Casimir bounds for spins 2 and 5/2 on a truncated tetrahedron with capped hexagons

Sites 1, 2, 3, 4, 6, 7, 8, 9, 11, 12, 14, 16 have spin s = 5/2; sites 5, 10, 13, 15 have spin s = 2. H = Σ J Sᵢ·Sⱼ over 42 bonds:
J = 3 on 1–2, 1–3, 1–6, 2–3, 2–12, 3–4, 4–8, 4–9, 6–7, 6–14, 7–8, 7–14, 8–9, 9–11, 11–12, 11–16, 12–16, 14–16
J = 1 on the path 12–13–…–16, 1–5, 1–13, 2–10, 2–13, 3–5, 3–10, 4–5, 4–10, 5–6, 5–7, 5–8, 6–13, 7–15, 8–15, 9–10, 9–15, 10–11, 10–12, 11–15, 13–16
Bound E₀, the lowest of its 1.4×10¹² energies, by splitting H into solvable pieces.

Bounds, including those in the coupled state's steps, are rounded outwards (lower ones down, upper ones up). Gaps, the slack and its shares come from the printed numbers.

If H is a sum of pieces, E₀ is at least the sum of their lowest eigenvalues. S(A) sums the spins on the sites A, so S(A)² = Σ s(s+1) + 2Σ Sᵢ·Sⱼ. Two such spins of sizes a and b, coupled to c (written a ⊗ b → c), have S(A)·S(B) = [c(c+1) − a(a+1) − b(b+1)]/2. Images are under the 24 symmetries generated by (2 3)(4 12)(5 13)(7 14)(8 16)(9 11), (1 2)(5 10)(6 12)(7 11)(8 9)(14 16) and (1 4 7)(2 9 14)(3 8 6)(10 15 13)(11 16 12).

Minimizing each bond, E₀ ≥ −18×3×(5/2)×(5/2 + 1) − 24×2×(5/2 + 1) = −640.5. That would need S₅·S(1,3,4,6,7,8) = −6×7 = −42, below its minimum −32.

A star is a site with some of its neighbours. A linear program shares the couplings among stars:
  S₁·S(2,3,5,6,13) ≥ −(5/2)×(23/2 + 1) = −31.25 [12 images]
  0.5 S₁·S(2,3,6) ≥ −0.5×(5/2)×(15/2 + 1) = −10.625 [12 images]
Pairs in several pieces get their full J: 2×1 + 2×0.5 = 3 on 1–2, 1–6 (and pairs equivalent by symmetry). So E₀ ≥ −12×31.25 − 12×10.625 = −502.5. No weights do better: ⟨Sᵢ·Sⱼ⟩ = −6.25 on 1–2; −5 on 1–5; −8.75 on 1–6 (and images) obeys all such inequalities at this energy. But it makes S(1,5,6)² = 23.5 + 2×(−2×5 − 8.75) = −14, below its minimum 0.

Adding triangles:
  1.5 S(1,2,3)² ≥ 1.5×(1/2)×(3/2) = 1.125; likewise S(4,8,9)², S(6,7,14)² and S(11,12,16)²
  0.5 S(1,5,6)² ≥ 0 [12 images]
  S₁·S₆ ≥ −(5/2)×(5/2 + 1) = −8.75; likewise S₂·S₁₂, S₃·S₄, S₇·S₈, S₉·S₁₁ and S₁₄·S₁₆
Pairs in several pieces get their full J: 3×1 = 3 on 1–6 (and pairs equivalent by symmetry). Subtract the squares' s(s+1) terms, 30×8.75 + 6×6 = 298.5. So E₀ ≥ 4×1.125 − 6×8.75 − 298.5 = −346.5. Bicliques such as S(1,2)·S(3,13) gain nothing.

S(A)², S(B)² and S(A)·S(B) commute, so mixed pieces are solvable too, bonded or not:
  −(3/50) S(1,2)·S(4,5,7,8) + (1/40) S(1,2)² + (1/40) S(4,5,7,8)² is least at 5 ⊗ 11/2 → 21/2: −(3/50)×(55/2) + (1/40)×30 + (1/40)×(143/4) = −1/160 [24 images]
  −(7/100) S(1,2,8)·S(4,10,11) + (11/200) S(1,2,8)² + (3/200) S(4,10,11)² is least at 7/2 ⊗ 7 → 21/2: −(7/100)×(49/2) + (11/200)×(63/4) + (3/200)×56 = −7/800 [24 images]
  −(1/20) S(1,6)·S(2,7,8,12) + (1/40) S(1,6)² + (1/50) S(2,7,8,12)² is least at 0 ⊗ 0 → 0: −(1/20)×0 + (1/40)×0 + (1/50)×0 = 0 [12 images]
  (49/100) S₁·S(2,3,5,6) + (1/10) S(2,3,5,6)² is least at 5/2 ⊗ 11/2 → 3: (49/100)×(−65/4) + (1/10)×(143/4) = −351/80 [24 images]
  (19/100) S₁·S(2,3,6) + (1/25) S(2,3,6)² is least at 5/2 ⊗ 11/2 → 3: (19/100)×(−65/4) + (1/25)×(143/4) = −663/400 [12 images]
  (3/100) S(1,6)·S(5,13) + (1/10) S(1,6)² is least at 0 ⊗ 4 → 4: (3/100)×0 + (1/10)×0 = 0 [6 images]
Pairs in several pieces get their full J: 4×49/100 + 2×1/5 + 2×19/100 + 2×11/100 + 2/25 + 4×1/20 − 2×1/20 − 2×7/100 = 3 on 1–2; 2×1/5 + 2/25 + 1/20 + 3/100 − 2×1/20 − 3×3/50 − 4×7/100 = 0 on 1–4; 49/100 + 2×1/5 + 3×1/20 + 3×3/100 − 3/50 − 7/100 = 1 on 1–5; 4×49/100 + 1/5 + 2×19/100 + 6×1/20 + 4×1/25 = 3 on 1–6; 2×11/100 − 2×1/20 − 2×3/50 = 0 on 1–8; 2×11/100 + 4×1/25 − 4×3/50 − 2×7/100 = 0 on 1–9; 2×1/5 − 2×3/50 − 4×7/100 = 0 on 1–10 (and pairs equivalent by symmetry). Subtract the squares' s(s+1) terms, (477/25)×(35/4) + (84/25)×6 = 18711/100. So E₀ ≥ −24×1/160 − 24×7/800 − 24×351/80 − 12×663/400 − 18711/100 = −15633/50.

Any state's mean energy bounds E₀ from above. A collinear state with 2, 3, 6, 8, 11, 14 down frustrates 16 bonds and gives −14×18.75 − 12×5 + 12×5 + 4×18.75 = −187.5. In a coupled state Sᵢ acts as gᵢS(A) (projection theorem), with g = 1 at first. Joining A to B adds the energy K times the product S(A)·S(B), where K = Σ J gᵢgⱼ over the bonds between them:
  Align S(1,4) to 5: g = 1/2.
  Align S(5,14) to 9/2: g = 4/9 for s = 2 and 5/9 for s = 5/2.
  Align S(6,8) to 5: g = 1/2.
  Align S(9,12,15) to 7: g = 2/7 for s = 2 and 5/14 for s = 5/2, inner bonds 1×5 = 5.
  Align S(10,16) to 9/2: g = 4/9 for s = 2 and 5/9 for s = 5/2.
  S(1,4) with S₃, 5 ⊗ 5/2 → 5/2: product (8.75 − 30 − 8.75)/2 = −15, K = 2×3×(1/2) = 3, energy −45; g scales by (30 − 15)/8.75 = 12/7 and −5/7.
  S(9,12,15) with S₁₁, 7 ⊗ 5/2 → 9/2: product (24.75 − 56 − 8.75)/2 = −20, K = 2×3×(5/14) + 1×(2/7) = 17/7, energy −340/7; g scales by (56 − 20)/24.75 = 16/11 and −5/11.
  S(9,11,12,15) with S₁₃, 9/2 ⊗ 2 → 13/2: product (48.75 − 24.75 − 6)/2 = 9, K = 1×(40/77) = 40/77, energy 360/77; g scales by (24.75 + 9)/48.75 = 9/13 and 4/13.
  S(1,3,4) with S₇, 5/2 ⊗ 5/2 → 5: product (30 − 8.75 − 8.75)/2 = 6.25, K = 0, energy 0; g scales by 1/2 and 1/2.
  S(1,3,4,7) with S(6,8), 5 ⊗ 5 → 4: product (20 − 30 − 30)/2 = −20, K = 2×3×(3/7)×(1/2) + 2×3×(1/2)×(1/2) = 39/14, energy −390/7; g scales by 1/2 and 1/2.
  S₂ with S(9,11,12,13,15), 5/2 ⊗ 13/2 → 4: product (20 − 8.75 − 48.75)/2 = −18.75, K = 3×(360/1001) + 1×(4/13) = 1388/1001, energy < −25.999; g scales by (8.75 − 18.75)/20 = −1/2 and 3/2.
  S(1,3,4,6,7,8) with S(10,16), 4 ⊗ 9/2 → 17/2: product (80.75 − 20 − 24.75)/2 = 18, K = 1×(−5/28)×(4/9) + 1×(3/14)×(4/9) = 1/63, energy 2/7; g scales by (20 + 18)/80.75 = 8/17 and 9/17.
  S(2,9,11,12,13,15) with S(5,14), 4 ⊗ 9/2 → 17/2: product (80.75 − 20 − 24.75)/2 = 18, K = 1×(6/13)×(5/9) + 1×(432/1001)×(5/9) = 1490/3003, energy 8940/1001; g scales by (20 + 18)/80.75 = 8/17 and 9/17.
  S(1,3,4,6,7,8,10,16) with S(2,5,9,11…15), 17/2 ⊗ 17/2 → 0: product (0 − 80.75 − 80.75)/2 = −80.75, K > 0.99107, energy < −80.028.
So E₀ ≤ 5 − 45 − 340/7 + 360/77 − 390/7 − 25.999 + 2/7 + 8940/1001 − 80.028 < −236.42, with S = 0.

method | certified E₀ | relative gap to −267.41
42 bonds | ≥ −640.50 | 140%
+ 540 stars | ≥ −502.50 | 88%
+ 28 triangles | ≥ −346.50 | 30%
+ 42 bicliques | ≥ −346.50 | 30%
102 pieces as above | ≥ −312.66 | 17%
best mixed pieces found on pairs, ≤ 6 connected sites, stars or bicliques (0.3 s) | ≥ −310.86 | 16%
SDP, ⟨O†O⟩ ≥ 0 for O linear in the spins (9 moments, <0.1 s) | ≥ −324.61 | 21%
SDP, O quadratic (357 moments, 0.6 s) | ≥ −278.26 | 4.1%
collinear | ≤ −187.50 | 30%
coupled | ≤ −236.42 | 12%
matrix-product state (80 multiplets kept, S = 0, 11 s) | ≤ −267.41 | 0

Uncertified ⟨Sᵢ·Sⱼ⟩, averaged over images, in the matrix-product state (coupled state in brackets): −3.62 (−2.87) on 1–2, −0.66 (−0.84) on 1–5, −6.75 (−6.28) on 1–6. The last split's slack, −267.41 + 312.66 = 45.25, divides among its pieces by how far their means in that state (from unrounded correlations) exceed their minima:
piece | mean | minimum | share with images
0.49 S₁·S(2,3,5,6) + 0.1 S(2,3,5,6)² | −3.62 | −4.3875 | 41%
−0.07 S(1,2,8)·S(4,10,11) + 0.055 S(1,2,8)² + 0.015 S(4,10,11)² | 0.54 | −7/800 | 29%
−0.06 S(1,2)·S(4,5,7,8) + 0.025 S(1,2)² + 0.025 S(4,5,7,8)² | 0.234 | −1/160 | 13%
−0.05 S(1,6)·S(2,7,8,12) + 0.025 S(1,6)² + 0.02 S(2,7,8,12)² | 0.29 | 0 | 8%
0.19 S₁·S(2,3,6) + 0.04 S(2,3,6)² | −1.46 | −1.6575 | 5%
0.03 S(1,6)·S(5,13) + 0.1 S(1,6)² | 0.32 | 0 | 4%